N-representability conditions beyond T1 and T2: one N=N bond and one lone pair of diazirine with its N2–N3 bond stretched to 1.80 Å

Diazirine (CH₂N₂, SMILES C1N=N1, with its heavy atoms numbered from the left), with its N2–N3 bond stretched from 1.22 to 1.80 Å. We keep 6 electrons in 5 atom-centred combinations of RHF/cc-pVDZ orbitals, and freeze the other 16. They are 1 = p(N2→N3), 2 = p(N3→N2), 3 = sp(N3), 4 = px(N2), 5 = px(N3).

H = Σ h_pq E_pq + ½ Σ (pq|rs)(E_pq E_rs − δ_qr E_ps), where E_pq = a_p†a_q + b_p†b_q, and a and b annihilate up and down electrons. Our bounds are for this finite model, defined by these rounded integrals, with h_pq = h_qp, (pq|rs) = (qp|rs) = (rs|pq) and all others zero. All energies are in millihartree.
h11 = −2500, h22 = −3121, h33 = −3228, h44 = −2222, h55 = −2883, h12 = −205, h13 = −60, h23 = −198, h45 = 20
(11|11) = 752, (11|22) = 381, (11|33) = 292, (11|44) = 633, (11|55) = 319, (22|22) = 752, (22|33) = 649, (22|44) = 319, (22|55) = 633, (33|33) = 770, (33|44) = 256, (33|55) = 639, (44|44) = 671, (44|55) = 284, (55|55) = 671
(12|12) = 12, (13|13) = 3, (14|14) = 41, (15|15) = 2, (23|23) = 96, (24|24) = 2, (25|25) = 41, (34|34) = 1, (35|35) = 105, (45|45) = 5
(11|12) = −3, (11|13) = −21, (11|23) = 42, (11|45) = −14, (22|12) = −3, (22|13) = 7, (22|23) = 50, (22|45) = −14, (33|12) = −19, (33|13) = 18, (33|23) = −7, (33|45) = −22, (44|12) = −8, (44|13) = −19, (44|23) = 30, (44|45) = −18, (55|12) = −8, (55|13) = 8, (55|23) = 16, (55|45) = −18
(12|23) = 9, (12|45) = 5, (13|23) = −10, (14|15) = 2, (14|25) = 7, (14|34) = −2, (14|35) = 6, (15|24) = 2, (15|35) = 2, (23|45) = 3, (24|25) = 2, (24|35) = 4, (25|35) = 22, (34|35) = −7

We want a narrow window on the energy E of the lowest singlet. What should we reach for if even the three-index conditions T1 and T2 aren't enough? The variational 2-RDM (two-electron reduced density matrix) lower bound, or bootstrap, is a semidefinite program. Its unknowns are the one- and two-body moments (expectation values), and it minimizes ⟨H⟩ under conditions that the true state meets. The moments that it finds, the minimizer, need not be those of any state. They can be taken real, and averaged over spin rotations and the changes of orbitals' signs that leave H unchanged. We start with the sum rules ⟨N⟩ = 6, ⟨E_pq N⟩ = 6⟨E_pq⟩ and ⟨S²⟩ = 0, and with ⟨O†O⟩ ≥ 0 for every O that removes two electrons (the P condition), adds two (Q) or moves one (G). Once we have added the three-index conditions, we set a target for the gap. At each step we try several further conditions, and keep the cheapest that meets the target, or else the cheapest that gains at least half as much as the best.

For orbital 1, say, α1 = a1†a1, β1 = b1†b1, α1′ = 1 − α1, n1 = E11, m1 = 2 − n1, q1 = n1 − 1, S1 is its spin, and s1 projects on single occupation. A configuration lists the number of electrons in each orbital. The upper bound comes from a trial state, here the lowest singlet eigenvector, at −10810.535. Its main configurations, with their weights rounded down, are 11211 57.6%, 20211 13.8%, 02211 13.3%, 11220 3.6%, 11202 3.5%, 20202 3.3%. Numbers are computed in floating point unless they are called proved. Proved bounds are rounded outwards. Unproved energies and gains can be off by 1 in their last digit, as we round them so that they add up. Working uses the printed numbers, an expectation value given without working uses the unrounded moments, and a 0 may be a small number rounded.

P, Q and G give −10819.218, which leaves a gap of 8.683. We show a few of the moments, rounded, in units of 10⁻⁴. We mostly pick ones that differ a lot from the trial state's, or that a test below depends on.
moment | meaning | trial state | minimizer
S1·S5 | spin correlation of p(N2→N3) and px(N3) | −720 | −638
S2·S4 | spin correlation of p(N3→N2) and px(N2) | −717 | −636
S4·S5 | spin correlation of px(N2) and px(N3) | −6285 | −6383
E23 | an electron from sp(N3) to p(N3→N2) | 359 | 368
E23² | a pair from sp(N3) to p(N3→N2) | −342 | −465
E12E54 | electrons from p(N3→N2) to p(N2→N3) and from px(N2) to px(N3) | 8316 | 8733
E21E54 | electrons from p(N2→N3) to p(N3→N2) and from px(N2) to px(N3) | 4403 | 3696
Against the trial state, the minimizer changes the terms of H that move no electrons by −8.71. Among the others, it saves most on moving a pair from sp(N3) to p(N3→N2) (−1.19), then an electron from sp(N3) to p(N3→N2) (−0.58), then two electrons from p(N2→N3) and px(N2) to p(N3→N2) and px(N3) (−0.51).

Erdahl's T1 condition is ⟨O†O + OO†⟩ ≥ 0 for any sum O of products of three annihilators. The three-body terms cancel. T2 is like T1, but for products of a creator followed by two annihilators. The negative eigenvalues of the whole T1 matrix, over spin orbitals, add up to −1050 in those units, with most weight on products of the orbitals 244 (14%), 155 (12%), 125 (8%) and 245 (7%). Those of T2 add up to −7448, led by 5†24 (7%), 4†15 (7%), 5†45 (4%) and 5†44 (4%).

To find the numbered tests, we scan thousands of simple inequalities at the minimizer, and pick a few that it breaks, favouring short ones with a large estimated gain.

(1) This tests the amplitude for moving two electrons from p(N3→N2) and px(N2) to p(N2→N3) and px(N3) with the T1 operators u = a2a4b4, v = a1a4b5 and w = a2a5b5, writing (u,v) for ⟨u†v + vu†⟩.
(u,u) = ⟨α2α4β4 + α2′α4′β4′⟩ = ⟨1 − α2 − α4 − β4 + α2α4 + α2β4 + α4β4⟩ = 10000 − 5006 − 5015 − 5015 + 2476 + 2900 + 721 = 1061
(v,v) = ⟨α1α4β5 + α1′α4′β5′⟩ = ⟨1 − α1 − α4 − β5 + α1α4 + α1β5 + α4β5⟩ = 10000 − 5047 − 5015 − 5000 + 2547 + 2916 + 4286 = 4687
(w,w) = ⟨α2α5β5 + α2′α5′β5′⟩ = ⟨1 − α2 − α5 − β5 + α2α5 + α2β5 + α5β5⟩ = 10000 − 5006 − 5000 − 5000 + 2535 + 2134 + 723 = 386
(u,v) = ⟨a1†b5†b4a2⟩ = 2286
(u,w) = ⟨a5†b5†b4a4⟩ = 572
(v,w) = ⟨a2†a5†a4a1⟩ = 934
For O = 5u − 2v − 2w, (O,O) = 25(1061) + 4(4687) + 4(386) − 20(2286) − 20(572) + 8(934) = −2871, which is impossible. The trial state gives 726.

(2) This tests the amplitude for moving two electrons from p(N3→N2) and px(N2) to p(N2→N3) and px(N3) with the T2 operators u = b5†a2a4, v = b4†a1a4 and w = b4†a2a5.
(u,u) = ⟨α2α4β5′ + α2′α4′β5⟩ = ⟨β5 + α2α4 − α2β5 − α4β5⟩ = 5000 + 2476 − 2134 − 4286 = 1056
(v,v) = ⟨α1α4β4′ + α1′α4′β4⟩ = ⟨β4 + α1α4 − α1β4 − α4β4⟩ = 5015 + 2547 − 2157 − 721 = 4684
(w,w) = ⟨α2β4′α5 + α2′β4α5′⟩ = ⟨β4 − α2β4 + α2α5 − β4α5⟩ = 5015 − 2900 + 2535 − 4286 = 364
(u,v) = ⟨−a1†b5†b4a2⟩ = −2286
(u,w) = ⟨−a5†b5†b4a4⟩ = −572
(v,w) = ⟨a2†a5†a4a1⟩ = 934
For O = 5u + 2v + 2w, (O,O) = 25(1056) + 4(4684) + 4(364) + 20(−2286) + 20(−572) + 8(934) = −3096, which is impossible. The trial state gives 460.

T2′ extends T2 by letting each of its two squares add its own single annihilators, on any of the same orbitals, to O.
Adding all of T1, which costs 875, leaves 4.428. Adding all of T2′ as well, which costs 10455, leaves 0.976.

Step 1. Together they give −10811.511, which leaves a gap of 0.976. We set a target of 0.05.
moment | meaning | trial state | minimizer
s2 | p(N3→N2) singly occupied | 6503 | 6535
s5 | px(N3) singly occupied | 8519 | 8492
S4·S5 | spin correlation of px(N2) and px(N3) | −6285 | −6255
E23 | an electron from sp(N3) to p(N3→N2) | 359 | 369
E54 | an electron from px(N2) to px(N3) | 6529 | 6587
Against the trial state, the minimizer changes the terms of H that move no electrons by −1.65. Among the others, it saves most on moving an electron from px(N2) to px(N3) (−0.75).

We can ask that a few orbitals have a positive reduced density matrix, with only the electron numbers and spins that the other orbitals can complete. Its higher moments are new unknowns, shared with any other condition on those orbitals.
A condition's cost is its number of Lagrange multipliers: one for an equation or inequality, and r(r + 1)/2 for each spin block with r rows, which makes 1000 for P, Q and G. Its least eigenvalue is that of its matrix at the current minimizer, in the moments' units, with a row for each distinct product of operators. Its gain is the rise in the bound when we add it and solve again. A density matrix has a row for each allowed state. Higher moments are chosen to make the least eigenvalue as large as possible, even where kept conditions share them.
To search for good orbitals for a type and size of condition, we find its least eigenvalue on up to 20 sets, and try those where it is lowest.
condition | cost | least eigenvalue | gain
density matrix of {1,4,5} | 91 | −0.65 | 0.123
density matrix of {1,2,4,5} | 475 | −1.5 | 0.677
density matrix of {1,3,4,5} | 475 | −0.69 | 0.457
density matrix of {2,3,4,5} | 475 | −0.70 | 0.427
density matrices of all triples | 910 | −0.90 | 0.299
We keep the density matrix of {1,2,4,5}, and the gap falls to 0.299.

Step 2.
moment | meaning | trial state | minimizer
m3 | holes in sp(N3) | 91 | 100
q2 | excess electrons in p(N3→N2) | −2 | 5
S1·S3 | spin correlation of p(N2→N3) and sp(N3) | −20 | −23
E13 | an electron from sp(N3) to p(N2→N3) | −129 | −108
E54 | an electron from px(N2) to px(N3) | 6529 | 6551

The Brillouin conditions are ⟨[H, E_pq]⟩ = 0, which holds in any eigenstate.
condition | cost | least eigenvalue | gain
Brillouin conditions | 10 | – | 0.010
density matrix of {1,2,3} | 91 | 0 | 0.009
density matrix of {1,2,3,4} | 475 | −0.15 | 0.268
density matrix of {1,3,4,5} | 475 | −0.30 | 0.222
density matrix of {2,3,4,5} | 475 | −0.33 | 0.224
We keep the density matrix of {1,2,3,4}, and the gap falls to 0.031.

These two additions cost 950, and meet the target. Leaving out each addition in turn would lose 0.697 and 0.268. With our additions but without T2′, the gap would be 0.254.

For the conditions that we kept, the Lagrange multipliers write H as a constant plus terms with nonnegative expectation values (a sum-of-squares certificate, too long to print). Rounding them and the trial state, checking in exact arithmetic and rounding the result outwards proves −10810.566 ≤ E ≤ −10810.534.
Evaluating the certificate in the trial state shows where the remaining gap is, rounded so as to add up: 0.002 in Q, 0.020 in all of T2′, 0.007 in the density matrix of {1,2,4,5} and 0.002 in the density matrix of {1,2,3,4}. The other conditions have under 0.001 each.